Limits on short-range order in an alloy on the checkerboard lattice

The infinite checkerboard lattice consists of the integer points (x, y) with x + y odd, with metric R² = x² + y². Only symmetries that also keep the grid of points with x and y both even count. A fraction θ of the sites hold solute atoms (n = 1), and the rest host atoms (n = 0). Each symmetry class of pairs has a mean P = ⟨nᵢnⱼ⟩ and a Warren–Cowley parameter α = (P − θ²)/(θ − θ²).

class | R² | example | pairs per site
1 | 2 | (1,0) to (0,1) | 2
2 | 4 | (−1,0) to (1,0) | 1
4 | 10 | (3,0) to (0,1) | 4

Bound α₄ from both sides, over all arrangements with (θ, α₁, α₂) = (1/2, −0.15, −0.4), (1/4, 0.05, 0.8), (2/5, −0.3, −0.15), (2/5, −0.5, 0.25), (2/5, −0.35, 0.5), (1/4, 0.4, 0.15), (1/5, −0.15, −0.15), (1/6, −0.2, −0.15) or (1/3, 0.3, −0.25).

An inequality that holds in every state of a small cluster can be averaged over all the cluster's symmetry images. That makes it a linear constraint on the moments (θ, P₁, P₂, P₄) in any configuration, periodic or not. Below, a, b, c, … are the values on a cluster's sites, in order, and brackets give the classes of their pairs. Coexisting domains of periodic structures attain any weighted mean of their moments.

For (1/2, −0.15, −0.4), P = (1 + α)/4.
Trivially P₁ ≥ 0, so α₁ ≥ −1. Let I be solute atoms only where x ≡ 0 mod 2 (2-site cell), with moments (1/2, 0, 1/2, 0). Pure I attains it.
On the pair a (1,0), b (0,1) [in class 1], L₁ = ⟨b(1−a)⟩ = θ − P₁ ≥ 0.
P₁ = θ − L₁ ≤ 1/2, so α₁ ≤ 1. Let II be the pure host, with moments (0, 0, 0, 0). Let III be the pure solute, with moments (1, 1, 1, 1). The mixture (1/2) II + (1/2) III attains it.

Now fix α₁ = −0.15, so that P₁ = 17/80.
On the right triangle a (−1,0), b (1,0), c (0,1) [ac, bc in class 1; ab in 2], the integer N = a+b+c has ⟨N⟩ = 3θ and ⟨N²⟩ = 3θ + 4P₁ + 2P₂, so (N−1)(N−2) ≥ 0 gives L₂ = 1 − 3θ + 2P₁ + P₂ ≥ 0.
P₂ = 3θ + L₂ − 1 − 2P₁ ≥ 3/40, so α₂ ≥ −7/10. Let IV be solute atoms only where x + y ≡ 1 mod 4 (4-site √2×√2 cell), with moments (1/2, 1/4, 0, 1/4). The mixture (3/20) I + (17/20) IV attains it.
On (−1,0), (1,0) [in class 2], L₃ = ⟨b(1−a)⟩ = θ − P₂ ≥ 0.
P₂ = θ − L₃ ≤ 1/2, so α₂ ≤ 1. The mixture (17/80) II + (23/40) I + (17/80) III attains it.

Now fix α₂ = −0.4, so that P₁ = 17/80 and P₂ = 3/20.
On (0,−1), (3,0), (0,1) [ac in 2; ab, bc in 4], (a+b+c−1)(a+b+c−2) ≥ 0 gives L₄ = 1 − 3θ + P₂ + 2P₄ ≥ 0.
P₄ = (3θ + L₄ − 1 − P₂)/2 ≥ 7/40, so α₄ ≥ −3/10. Let V be solute atoms only where x − y ≡ 1, 3 mod 8 (8-site cell), with moments (1/2, 3/8, 1/4, 1/8). The mixture (9/40) I + (5/8) IV + (3/20) V attains it.
On the sites of L₄, (a−b+c)(a−b+c−1) ≥ 0 gives L₅ = θ + P₂ − 2P₄ ≥ 0.
P₄ = (θ + P₂ − L₅)/2 ≤ 13/40, so α₄ ≤ 3/10. Let VI be solute atoms only where 3x + y ≡ 1 mod 8 (8-site cell), with moments (1/4, 0, 0, 1/8). Let VII be solute atoms only where 3x + y ≡ 1, 3 mod 8 (8-site cell), with moments (1/2, 1/8, 1/4, 3/8). The mixture (1/10) VI + (2/5) VII + (9/20) IV + (1/20) III attains it. These bounds on α₄ span 30% of a lone pair's range, −1 to 1.

For (1/4, 0.05, 0.8), P = (1 + 3α)/16, so P₁ = 23/320 and P₂ = 17/80.
On (1,0), (3,0), (0,1) [ac in 1; ab in 2; bc in 4], (b+c−a)(b+c−a−1) ≥ 0 gives L₆ = θ − P₁ − P₂ + P₄ ≥ 0.
P₄ = P₁ + P₂ + L₆ − θ ≥ 11/320, so α₄ ≥ −3/20. Let VIII be solute atoms only at (0,−1), (−1,0), (1,0), (0,1), with periods (4,4), (4,−4) (16-site 2√2×2√2 cell), with moments (1/4, 1/8, 1/8, 0). The mixture (123/320) II + (3/10) VIII + (9/32) I + (11/320) III attains it.
On the sites of L₆, (a−b+c)(a−b+c−1) ≥ 0 gives L₇ = θ + P₁ − P₂ − P₄ ≥ 0.
P₄ = θ + P₁ − P₂ − L₇ ≤ 7/64, so α₄ ≤ 1/4. The mixture (177/320) II + (39/160) I + (3/20) VII + (17/320) III attains it. These bounds on α₄ span 30% of a lone pair's range, −1/3 to 1.

For (2/5, −0.3, −0.15), P = (4 + 6α)/25, so P₁ = 11/125 and P₂ = 31/250.
On a (0,−1), b (1,0), c (3,0), d (0,1) [ab, bd in 1; ad, bc in 2; ac, cd in 4], N = a+b+c+d has ⟨N⟩ = 4θ and ⟨N²⟩ = 4θ + 4P₁ + 4P₂ + 4P₄, so (N−1)(N−2) ≥ 0 gives L₈ = 1 − 4θ + 2P₁ + 2P₂ + 2P₄ ≥ 0.
P₄ = (4θ + L₈ − 1 − 2P₁ − 2P₂)/2 ≥ 11/125, so α₄ ≥ −3/10. Let IX be solute atoms only at (1,0), with periods (2,2), (2,−2) (4-site √2×√2 cell), with moments (1/4, 0, 0, 0). The mixture (2/5) IX + (31/125) I + (44/125) IV attains it.
P₄ = (θ + P₂ − L₅)/2 ≤ 131/500, so α₄ ≤ 17/40. The mixture (2/5) VI + (62/125) VII + (13/125) IV attains it. These bounds on α₄ span 44% of a lone pair's range, −2/3 to 1.

For (2/5, −0.5, 0.25), P = (4 + 6α)/25, so P₁ = 1/25 and P₂ = 11/50.
P₄ = (4θ + L₈ − 1 − 2P₁ − 2P₂)/2 ≥ 1/25, so α₄ ≥ −1/2. The mixture (2/5) IX + (11/25) I + (4/25) IV attains it.
P₄ = θ + P₁ − P₂ − L₇ ≤ 11/50, so α₄ ≤ 1/4. Let X be solute atoms only where y ≡ 0 mod 3 (6-site cell), with moments (1/3, 0, 1/6, 1/6). The mixture (3/5) X + (2/25) I + (8/25) VII attains it. These bounds on α₄ span 45% of a lone pair's range, −2/3 to 1.

For (2/5, −0.35, 0.5), P = (4 + 6α)/25, so P₁ = 19/250 and P₂ = 7/25.
Trivially P₄ ≥ 0, so α₄ ≥ −2/3. Let XI be solute atoms only where x − y ≡ 0 mod 3 (6-site cell), with moments (1/3, 1/6, 0, 0). The mixture (192/875) VIII + (237/875) XI + (438/875) I + (8/875) V only reaches −139/210.
P₄ = θ + P₁ − P₂ − L₇ ≤ 49/250, so α₄ ≤ 3/20. The mixture (27/125) II + (36/125) I + (12/25) VII + (2/125) III attains it. These bounds on α₄ span 49% of a lone pair's range, −2/3 to 1.

For (1/4, 0.4, 0.15), P = (1 + 3α)/16, so P₁ = 11/80 and P₂ = 29/320.
On the sites of L₈, N = a−b+c+d has ⟨N⟩ = 2θ and ⟨N²⟩ = 4θ − 4P₁ + 4P₄, so N(N−1) ≥ 0 gives L₉ = θ − 2P₁ + 2P₄ ≥ 0.
P₄ = (2P₁ + L₉ − θ)/2 ≥ 1/80, so α₄ ≥ −4/15. The mixture (27/160) II + (21/40) VIII + (33/160) XI + (1/10) V attains it.
P₄ = (θ + P₂ − L₅)/2 ≤ 109/640, so α₄ ≤ 23/40. The mixture (147/320) II + (21/80) VI + (3/16) IV + (29/320) III attains it. These bounds on α₄ span 63% of a lone pair's range, −1/3 to 1.

For (1/5, −0.15, −0.15), P = (1 + 4α)/25, so P₁ = 2/125 and P₂ = 2/125.
Trivially P₄ ≥ 0, so α₄ ≥ −1/4. The mixture (1/5) II + (84/125) IX + (16/125) VIII attains it.
P₄ = (θ + P₂ − L₅)/2 ≤ 27/250, so α₄ ≤ 17/40. The mixture (31/125) II + (92/125) VI + (2/125) III attains it. These bounds on α₄ span 54% of a lone pair's range, −1/4 to 1.

For (1/6, −0.2, −0.15), P = (1 + 5α)/36, so P₁ = 0 and P₂ = 1/144.
Trivially P₄ ≥ 0, so α₄ ≥ −1/5. The mixture (25/72) II + (23/36) IX + (1/72) I attains it.
On the sites of L₈, N = a+b−c+d has ⟨N⟩ = 2θ and ⟨N²⟩ = 4θ + 4P₁ − 4P₄, so N(N−1) ≥ 0 gives L₁₀ = θ + 2P₁ − 2P₄ ≥ 0.
P₄ = (θ + 2P₁ − L₁₀)/2 ≤ 1/12, so α₄ ≤ 2/5. The mixture (25/72) II + (11/18) VI + (1/24) X attains it. These bounds on α₄ span 50% of a lone pair's range, −1/5 to 1.

For (1/3, 0.3, −0.25), P = (1 + 2α)/9, so P₁ = 8/45 and P₂ = 1/18.
On a cluster of 17 sites, optimized weights (not listed), checked on all 2¹⁷ states, give L₁₁ = 5 + 17θ − 64P₁ − 10P₂ + 104P₄ ≥ 0.
P₄ = (64P₁ + 10P₂ + L₁₁ − 5 − 17θ)/104 ≥ 19/1560, so α₄ ≥ −463/1040. The mixture (68/315) VIII + (71/105) XI + (2/315) I + (32/315) V only reaches −31/70.
P₄ = (θ + P₂ − L₅)/2 ≤ 7/36, so α₄ ≤ 3/8. The mixture (29/90) II + (2/15) VI + (22/45) IV + (1/18) III attains it. These bounds on α₄ span 55% of a lone pair's range, −1/2 to 1.

The searches whose results were kept took 1 s.